A particle in a floor plan of 15 rectangles

· · · A · ·
B C D E F G
H I J K · ·
L M N · · ·
O · · · · ·

The columns are 1, 2, 2, 2, 3 and 2 wide, and the rows, from the top, 3, 3, 1, 4 and 1 high. Bound the lowest eigenvalue λ of the continuum −∇² in the lettered region, with ψ = 0 on its walls. How is the kinetic energy shared between the directions?

Bounds, including the ranges in percent, are rounded outwards (lower ones down, upper ones up). Gaps and those ranges come from the printed bounds.

Enlarging the region lowers λ, so the enclosing 12×12 box gives λ ≥ π²(1/144 + 1/144) ≥ 0.1370. Rounding it into a disc of the same area 70 also lowers it (Faber–Krahn), so λ ≥ 2.4048²π/70 ≥ 0.2595. Along a wall-to-wall chord of length ℓ, the kinetic energy is at least π²/ℓ² per unit probability. Summed over the axis-parallel chords through a point, 1/ℓ² is 1/144 + 1/81 = 25/1296 in B; 1/144 + 1/64 = 13/576 in C and D; 1/144 + 1/49 = 193/7056 in E; 1/81 + 1/49 = 130/3969 in H; 1/64 + 1/49 = 113/3136 in I and J; 1/49 + 1/49 = 2/49 in K; and no less in A, F, G, L, M, N and O. So λ ≥ 25π²/1296 ≥ 0.1903.

The inscribed 5×8 rectangle BCDHIJLMN gives λ ≤ 89π²/1600 ≤ 0.5490. A better trial state mixes the normalized ground states of three rectangles, each extended by zero: u₁ on BCDHIJLMN (5×8, level 0.5490), u₂ on BCDEHIJK (7×4, level 0.8183) and u₃ on BCDEFG (12×3, level 1.166). Where they overlap, (∫uᵢuⱼ, ∫∇uᵢ·∇uⱼ) is (0.515, 0.184) for u₁u₂; (0.201, 0.0449) for u₁u₃; (0.634, 0.435) for u₂u₃. These are rounded to the safe side, and ψ = 10u₁ + 3u₂ + u₃ has ∫ψ² ≥ 148.724 and ∫|∇ψ|² ≤ 77.9787, so λ ≤ 0.5244.

Hersch's method gives each shared edge its own number p, and adds p∫ψ² over that edge to the energy on one side and −p∫ψ² on the other, which changes nothing in total. Each rectangle then separates into intervals with these Robin coefficients at their ends (∞ at walls), and λ is at least the lowest rectangle's level. The table gives each interval's two coefficients and its ground state, with rounded constants and coordinates measured within the rectangle, and adds up the exact levels, each rounded down.

rectangle | x ends: ground state | y ends: ground state | level ≥
A | (∞, ∞): sin(πx/2) | (−1.42, ∞): sinh(1.42(3−y)) | 2.467 − 2.015 = 0.452
B | (∞, −0.91): sin(0.515x) | (−0.12, ∞): sin(0.434(3−y)) | 0.265 + 0.188 = 0.453
C | (0.91, −0.04): sin(0.496x + 0.50) | (−0.09, ∞): sin(0.459(3−y)) | 0.245 + 0.210 = 0.455
D | (0.04, 0.24): cos(0.354x − 0.11) | (0.08, ∞): sin(0.570(3−y)) | 0.125 + 0.324 = 0.449
E | (−0.24, 0.8): sin(0.253(2−x) + 0.31) | (0.55, 1.42): sin(0.626(3−y) + 0.42) | 0.063 + 0.391 = 0.454
F | (−0.8, 0.87): sinh(0.799(3−x) + 1.6) | (∞, ∞): sin(πy/3) | −0.640 + 1.096 = 0.456
G | (−0.87, ∞): sinh(0.803(2−x)) | (∞, ∞): sin(πy/3) | −0.645 + 1.096 = 0.451
H | (∞, −0.91): sin(0.515x) | (0.07, 0.12): cos(0.432y − 0.16) | 0.265 + 0.186 = 0.451
I | (0.91, 0.01): sin(0.531x + 0.53) | (0.09, 0.09): cos(0.421y − 0.21) | 0.281 + 0.177 = 0.458
J | (−0.01, 0.93): sin(0.521(2−x) + 0.51) | (0.3, −0.08): cos(0.427y − 0.61) | 0.271 + 0.182 = 0.453
K | (−0.93, ∞): sinh(0.876(2−x)) | (∞, −0.55): sin(1.11y) | −0.767 + 1.234 = 0.467
L | (∞, −0.87): sin(0.616x) | (3.08, −0.07): sin(0.312y + 0.10) | 0.380 + 0.097 = 0.477
M | (0.87, 0.12): cos(0.589x − 0.98) | (∞, −0.09): sin(0.325y) | 0.346 + 0.105 = 0.451
N | (−0.12, ∞): sin(0.701(2−x)) | (∞, −0.3): sinh(0.198y) | 0.490 − 0.040 = 0.450
O | (∞, ∞): sin(πx) | (∞, −3.08): sinh(3.07y) | 9.869 − 9.405 = 0.464

Hence λ ≥ 0.449, set by D. Subdividing tightens this. Each row below uses the optimal p on its grid for the lower bound, and Rayleigh–Ritz with piecewise biquadratic functions for the upper one. Graded parts grow as 1:3:5:… from both ends.

parts per side | numbers p | functions | lower | upper | gap/upper | time
1 | 19 | 39 | 0.454 | 0.483 | 6.0% | 6 ms
2 equal | 98 | 197 | 0.464 | 0.479 | 3.1% | 20 ms
4 equal | 436 | 873 | 0.4714 | 0.4776 | 1.3% | 40 ms
8 equal | 1832 | 3665 | 0.4745 | 0.4772 | 0.57% | 0.2 s
8 graded | 1832 | 3665 | 0.4755 | 0.4770 | 0.31% | 0.2 s
16 graded | 7504 | 15009 | 0.47651 | 0.47691 | 0.084% | 0.8 s

The certificate's 0.449 closes 87% of the gap between Faber–Krahn's 0.2595 and the upper bound 0.47691.

Let T be the ground state's kinetic energy along the x axis. Multiplying that term by t is the same as dividing lengths along the axis by √t, and the new level is at most 0.47691 + (t − 1)T.

t | lower | upper | hence
0.25 | 0.24444 | 0.24459 | T ≤ 0.310
0.64 | 0.37178 | 0.37217 | T ≤ 0.293
0.81 | 0.42266 | 0.42317 | T ≤ 0.286
1.21 | 0.53150 | 0.53234 | T ≥ 0.259
1.44 | 0.5873 | 0.5884 | T ≥ 0.250
4 | 0.9923 | 0.9950 | T ≥ 0.171

With 0.47651 ≤ λ ≤ 0.47691, T is 54% to 61% of λ along x (the best trial state has 57.4%).